Three lower bounds compared for a quadratic-plus-quartic potential in three dimensions

(a) A particle in three dimensions has H = −∇² + V with V = r⁴/5 + r² (ħ²/2m = 1). E₀ is its lowest energy with angular momentum ℓ = 1. Bound E₀ by a solvable potential, by a factorization and by Temple's inequality.
(b) As in (a), with V = r⁴/5 + 2r².

Bounds are rounded outwards (lower ones down, upper ones up), and energy variances are rounded up. Gaps, percentages and ratios of misses come from the rounded numbers as printed.

(a) Writing ψ = rYf(r), with Y a spherical harmonic, makes f a radial function in 5 dimensions, with ∇²f = f″ + 4f′/r and weight r⁴.

The harmonic potential V₀ = 16r²/9 has levels eₙ = (4/3)(4n + 5). Since
  V − V₀ + 7/9 = r⁴/5 − 7r²/9 + 7/9 = (7/36)(r² − 2)² + r⁴/180 ≥ 0
min–max gives E₀ ≥ 20/3 − 7/9 = 53/9.

For real W(r), integrating ‖f′ + Wf‖² by parts gives H = A†A + U, with A = d/dr + W and U = V + div W − W², where div W = W′ + 4W/r (it is enough to treat f that vanish near r = 0). As A†A ≥ 0, E₀ ≥ inf U, and a number lies under U if the difference can be written with no negative term. With W = br² + ar, U = (1/5 − b²)r⁴ − 2abr³ + (1 − a²)r² + 6br + 5a, and inf U is largest near a = 1.21 and b = 0.108. For W = r²/10 + 49r/40,
  div W = 3r/5 + 49/8 and W² = r⁴/100 + 49r³/200 + 2401r²/1600
  U = 19r⁴/100 − 49r³/200 − 801r²/1600 + 3r/5 + 49/8
  U − 241/40 = (r − 3/2)²(19r²/100 + 13r/40 + 2/45) + 7r²/2880 + r/480 ≥ 0
so E₀ ≥ 241/40 = 6.025.

Let E₁ be the next level in this sector. The harmonic potential V₀ = 9r²/4 has levels eₙ = (3/2)(4n + 5). Since
  V − V₀ + 2 = r⁴/5 − 5r²/4 + 2 = (1/5)(r² − 25/8)² + 3/64 ≥ 0
min–max gives E₁ ≥ 27/2 − 2 = 23/2. If E₁ ≥ ρ, then (H − E₀)(H − ρ) ≥ 0, so a state of mean energy η < ρ and variance σ² gives Temple's bounds η − σ²/(ρ − η) ≤ E₀ ≤ η.

For f = φ = e^(−7r²/10), (H − 7)f = (r⁴/5 − 24r²/25)φ. Averaging over the normalized φ², ⟨rⁿ⁺²⟩/⟨rⁿ⟩ = 5(n + 5)/14, so ⟨r²⟩ = 25/14, ⟨r⁴⟩ = 125/28, ⟨r⁶⟩ = 5625/392 and ⟨r⁸⟩ = 309375/5488. Then
  (f, (H − 7)f) = ⟨r⁴/5 − 24r²/25⟩ = 25/28 − 12/7 = −23/28
  ‖(H − 7)f‖² = ⟨r⁸/25 − 48r⁶/125 + 576r⁴/625⟩ = 12375/5488 − 270/49 + 144/35 = 23571/27440
so η = 7 − 23/28 = 173/28 and σ² = 23571/27440 − (23/28)² = 316/1715. Thus E₀ ≥ 173/28 − (316/1715)/(23/2 − 173/28) > 6.143.

So 6.143 ≤ E₀ ≤ 6.179, a gap of 0.58% of the height above the bottom of the well. Numerically (uncertified) E₀ ≈ 6.1651. On the same scale the lower bounds 5.888, 6.025 and 6.143 miss it by 4.5%, 2.3% and 0.36%, and the upper by 0.23%. Here Temple's inequality comes 0.1401/0.0221 ≈ 6.3 times closer than the factorization.

(b) The harmonic potential V₀ = 64r²/25 has levels eₙ = (8/5)(4n + 5). Since
  V − V₀ + 2/5 = r⁴/5 − 14r²/25 + 2/5 = (1/5)(r² − 7/5)² + 1/125 ≥ 0
min–max gives E₀ ≥ 8 − 2/5 = 38/5.

With W = br² + ar, U = (1/5 − b²)r⁴ − 2abr³ + (2 − a²)r² + 6br + 5a, and inf U is largest near a = 1.54 and b = 0.0817. For W = 3r²/40 + 31r/20,
  div W = 9r/20 + 31/4 and W² = 9r⁴/1600 + 93r³/400 + 961r²/400
  U = 311r⁴/1600 − 93r³/400 − 161r²/400 + 9r/20 + 31/4
  U − 769/100 = r(r − 4/3)²(311r/1600 + 343/1200) + (17/1200)(r − 314/153)² + 137/413100 ≥ 0
so E₀ ≥ 769/100 = 7.69.

The harmonic potential V₀ = 25r²/9 has levels eₙ = (5/3)(4n + 5). Since
  V − V₀ + 4/5 = r⁴/5 − 7r²/9 + 4/5 = (1/5)(r² − 2)² + r²/45 ≥ 0
min–max gives E₁ ≥ 15 − 4/5 = 71/5.

For f = (1 + r²/4)φ with φ = e^(−r²), (H − 8)f = (r⁶/20 − 3r⁴/10 + r²/2 − 1/2)φ. Averaging over the normalized φ², ⟨rⁿ⁺²⟩/⟨rⁿ⟩ = (n + 5)/4, so ⟨r²⟩ = 5/4, ⟨r⁴⟩ = 35/16, ⟨r⁶⟩ = 315/64, ⟨r⁸⟩ = 3465/256, ⟨r¹⁰⟩ = 45045/1024 and ⟨r¹²⟩ = 675675/4096. Then
  ‖f‖² = ⟨r⁴/16 + r²/2 + 1⟩ = 35/256 + 5/8 + 1 = 451/256
  (f, (H − 8)f) = ⟨r⁸/80 − r⁶/40 − 7r⁴/40 + 3r²/8 − 1/2⟩ = 693/4096 − 63/512 − 49/128 + 15/32 − 1/2 = −1507/4096
  ‖(H − 8)f‖² = ⟨r¹²/400 − 3r¹⁰/100 + 7r⁸/50 − 7r⁶/20 + 11r⁴/20 − r²/2 + 1/4⟩ = 27027/65536 − 27027/20480 + 4851/2560 − 441/256 + 77/64 − 5/8 + 1/4 = 30511/327680
so η = 8 + (−1507/4096)/(451/256) = 5111/656 and σ² = (30511/327680)/(451/256) − (137/656)² < 0.00924. Thus E₀ ≥ 5111/656 − 0.00924/(71/5 − 5111/656) > 7.78971.

So 7.78971 ≤ E₀ ≤ 7.79116, a gap of 0.019% of the height above the bottom of the well. Numerically (uncertified) E₀ ≈ 7.790411. On the same scale the lower bounds 7.60000, 7.69000 and 7.78971 miss it by 2.4%, 1.3% and 0.0090%, and the upper by 0.0096%. Here Temple's inequality comes 0.100411/0.000701 ≈ 143 times closer than the factorization.